The second electron miniband of a GaAs/AlGaAs superlattice with four layers in 13.4 nm

At zero in-plane momentum, an electron's envelope u(z) has H = −(d/dz) p (d/dz) + V, with p = (38.1/m) meV nm² for a relative mass m. These model layers repeat without end:

layer | material | d (nm) | V (meV) | m
1 | Al0.4Ga0.6As | 1.2 | 330 | 0.1
2 | GaAs | 6 | 0 | 0.067
3 | Al0.2Ga0.8As | 1.2 | 165 | 0.084
4 | GaAs | 5 | 0 | 0.067

Enclose miniband 2 for all Bloch vectors, in meV.

All bounds are rounded outwards (lower ones down, upper ones up). Widths, gaps and percentages come from the printed bounds.

A free (Neumann) cut lets u jump, so it can only lower the levels. A hard (Dirichlet) one forces u = 0, and can only raise them. Neither leaves any dependence on the Bloch vector. Cutting all four interfaces leaves boxes with levels V + p(jπ/d)², from j = 0 if free and j = 1 if hard. Here p ≈ 381.0, 568.7, 453.6, 568.7 and pπ²/d² ≈ 2611, 155.9, 3109, 224.5. Rounded outwards, the free levels start 0, 0, 155 and the hard ones 156, 225, 624.

Cutting through the middles of layers 1 and 3 leaves two wells.

between layers | lowest free levels ≥ | lowest hard levels ≤
1 and 3 | 31.4, 180.0 | 99.3, 400.5
3 and 1 | 38.0, 231.1 | 132.2, 535.6

Sorted, these put miniband 2 in [38.0, 132.2] and miniband 3 above 180.0, which proves a gap between them.

Each level is certified by a count. A layer's solution with end values u and w gives ⟨H − E⟩ = a(u² + w²) − 2buw, where q = √(|E − V|/p), a = pq cot qd and b = pq/sin qd (hyperbolic if E < V). Adding these forms gives an exact Schur complement, a cyclic matrix in which neighbouring interfaces couple by −b (the last by +b if u is antiperiodic). So the levels below E number Σ ⌊qd/π⌋, over layers with E > V, plus that matrix's negative pivots (Wittrick–Williams).

By Floquet theory the bottom of miniband 2 is the second antiperiodic level. At E = 72.2, with p and q unrounded in the later columns:

layer | E − V | q | qd | a | b
1 | −257.8 | 0.8226 | 0.987 | 414.488 | 271.254
2 | 72.2 | 0.3563 | 2.138 | −129.060 | 240.237
3 | −92.8 | 0.4523 | 0.543 | 414.387 | 360.035
4 | 72.2 | 0.3563 | 1.782 | −43.361 | 207.213

From the interface before layer 1, the diagonal is 371.127, 285.428, 285.327, 371.026 and the corner entry 207.213. These rounded entries have pivots 371, 87.2, −377, 0.93, of the same signs as the exact ones, so the count is 0 + 1 = 1 and the bottom is above 72.2.

The top of miniband 2 is the second periodic level. At E = 115.1:

layer | E − V | q | qd | a | b
1 | −214.9 | 0.7510 | 0.901 | 399.14 | 278.27
2 | 115.1 | 0.4499 | 2.699 | −540.32 | 597.83
3 | −49.9 | 0.3317 | 0.398 | 397.73 | 368.18
4 | 115.1 | 0.4499 | 2.249 | −206.33 | 328.67

From the interface before layer 1, the diagonal is 192.81, −141.18, −142.59, 191.40 and the corner entry −328.67. These rounded entries have pivots 193, −543, 516, −0.46, of the same signs as the exact ones, so the count is 0 + 2 = 2 and the top is below 115.1.

Bisecting on the same count gives the levels for each choice of cut:

cut at | bottom ≥ | top ≤ | excess over the last row's width | time
every interface | 0 | 225 | 425% | –
every barrier | 38.0 | 132.2 | 120% | 0.1 s
middle of layer 1 only | 71.6 | 115.6 | 2.7% | 31 ms on average
middle of layer 2 only | 59 | 201 | 231% | –
middle of layer 3 only | 54.5 | 117.6 | 47% | –
middle of layer 4 only | 70 | 199 | 201% | –
no cut | 72.23 | 115.09 | – | 23 ms

The free cut in layer 3 loses about 18 at the bottom. Adding γu² just after it and subtracting γu² just before it changes nothing in the uncut crystal, but makes the bound 70.29 at γ = 280, 72.23 at γ = 570 and 71.43 at γ = 1100 meV nm. These γ are chosen from the uncut crystal's edge state, as about half, once and twice its p(du/dz)/u ≈ 566 there.

With no cut, the bottom is also at most 72.24 and the top at least 115.08, so the width lies in [42.84, 42.86]. Miniband 1 ends in [52.13, 52.14], so the gap below lies in [20.09, 20.11]. Miniband 3 starts in [201.11, 201.12], so the gap above lies in [86.02, 86.04].